The mixture A₂BC in a two-dimensional trap, with Gaussian forces

Two bosons A of mass 6, one particle B of mass 1 and one particle C of mass 1 move in ℝ², each with p²/2m + ½mx² (ħ = ω = 1). A pair at distance r has V = −2 exp(−r²/2.25) for AA, V = −6 exp(−r²/2.25) for AB, V = 8 exp(−r²/2.25) for AC and V = −6 exp(−r²/2.25) for BC. E is the ground-state energy.

Bounds, including those on the pairs' levels, are rounded outwards (lower ones down, upper ones up). The gap and its percentage come from the printed numbers.

The total mass is 12 + 1 + 1 = 14. Post's identity makes H − 1 a sum of pair terms ½wp² + ½kr² + V, with k = mm′/14 and w = (m + m′)²/(14mm′). Bazley's projection certifies their levels.
pair | number | k | w | √(wk) | first order | level ≥
AA | 1 | 18/7 | 2/7 | 0.8571 | 0.8571 − 1.7419 | −0.9097
AB | 2 | 3/7 | 7/12 | 0.5000 | 0.5000 − 3.9512 | −4.2871
AC | 2 | 3/7 | 7/12 | 0.5000 | 0.5000 + 5.2683 | 2.3973
BC | 1 | 1/14 | 2/7 | 0.1429 | 0.1429 − 3.1765 | −4.8207
So E ≥ 1 − 0.9097 − 2 × 4.2871 + 2 × 2.3973 − 4.8207 = −8.5100.

The internal kinetic energy of A₂ can be reshared, since any normalized mix of pᵢ − P/N, pⱼ − P′/N′ and two species' relative momentum is conjugate to r, with P and P′ their total momenta. A share s from N bosons of total mass M gives like pairs w = 4s/M, and n unlike pairs √w = Σ√(s(N − 1)²/Mn) + √((M + M′)²/14MM′n). A gives 0.631 (was 6/7) to AA, 0.331 (was 1/14) to AB and 0.038 (was 1/14) to AC (0.48 s to optimize).
pair | w, rounded down | √(wk) | first order | level ≥
AA | 0.631 × 1/3 ≥ 0.21033 | 0.7354 | 0.7354 − 1.7744 | −1.0617
AB | [√(0.331 × 1/24) + √(169/336)]² ≥ 0.68334 | 0.5412 | 0.5412 − 3.8432 | −4.1568
AC | [√(0.038 × 1/24) + √(169/336)]² ≥ 0.56099 | 0.4903 | 0.4903 + 5.3033 | 2.3870
BC | 2/7 ≥ 0.28571 | 0.1429 | 0.1429 − 3.1765 | −4.8208
Now E ≥ 1 − 1.0617 − 2 × 4.1568 + 2 × 2.3870 − 4.8208 = −8.4221.

From above take exp(−½Σar²), with a = 3.56 for AA, 1.34 for AB, 0.0043 for AC and 0.217 for BC. A pair has ⟨r²⟩ = R and ⟨exp(−r²/2.25)⟩ = (1 + R/2.25)^(−1), where R is its resistance in a network of conductances a. Modes within A have stiffness 2 × 3.56 + 1 × 1.34 + 1 × 0.0043 = 8.4643. Energies are rounded up.
pair | R | (1/2)a(1/m + 1/m′) | (1/2)kR | ⟨V⟩ | all such pairs
AA | 2/8.4643 ≈ 0.236287 | 0.5934 | 0.3038 | −1.8099 | −0.9127
AB | (1/2)/8.4643 + 1/2.68827 ≈ 0.43106 | 0.7817 | 0.0924 | −5.0353 | −8.3224
AC | (1/2)/8.4643 + 1/0.20935 ≈ 4.836 | 0.0026 | 1.0363 | 2.5403 | 7.1584
BC | 1/0.2256 ≈ 4.433 | 0.2170 | 0.1584 | −2.0200 | −1.6446
With the centre of mass, E ≤ −2.7213.

So −8.4221 ≤ E ≤ −2.7213. The gap 5.7008 is 30% of the trial state's Σ|⟨V⟩| = 19.0, and resharing gained little. Gaussians of the unrounded widths overshoot the reshared levels by totals of 0.0007 for AA, 0.0131 for AB, 2.4952 for AC and 2.9914 for BC, leaving 0.2004 for the trial state's extra kinetic energy and rounding. Attraction wins, as E is below the free 4. Without the trap this state has internal energy −6.440 or less, so some of the atoms bind by themselves.

Changing only AB gives:
V for AB | A's share to AB | Post | reshared | upper
6 exp(−r²/2.25) | 0.047 | 4.513 | 4.515 | 9.834
−3 exp(−r²/2.25) | 0.201 | −3.469 | −3.443 | 2.158
−12 exp(−r²/2.25) | 0.504 | −19.099 | −18.869 | −13.092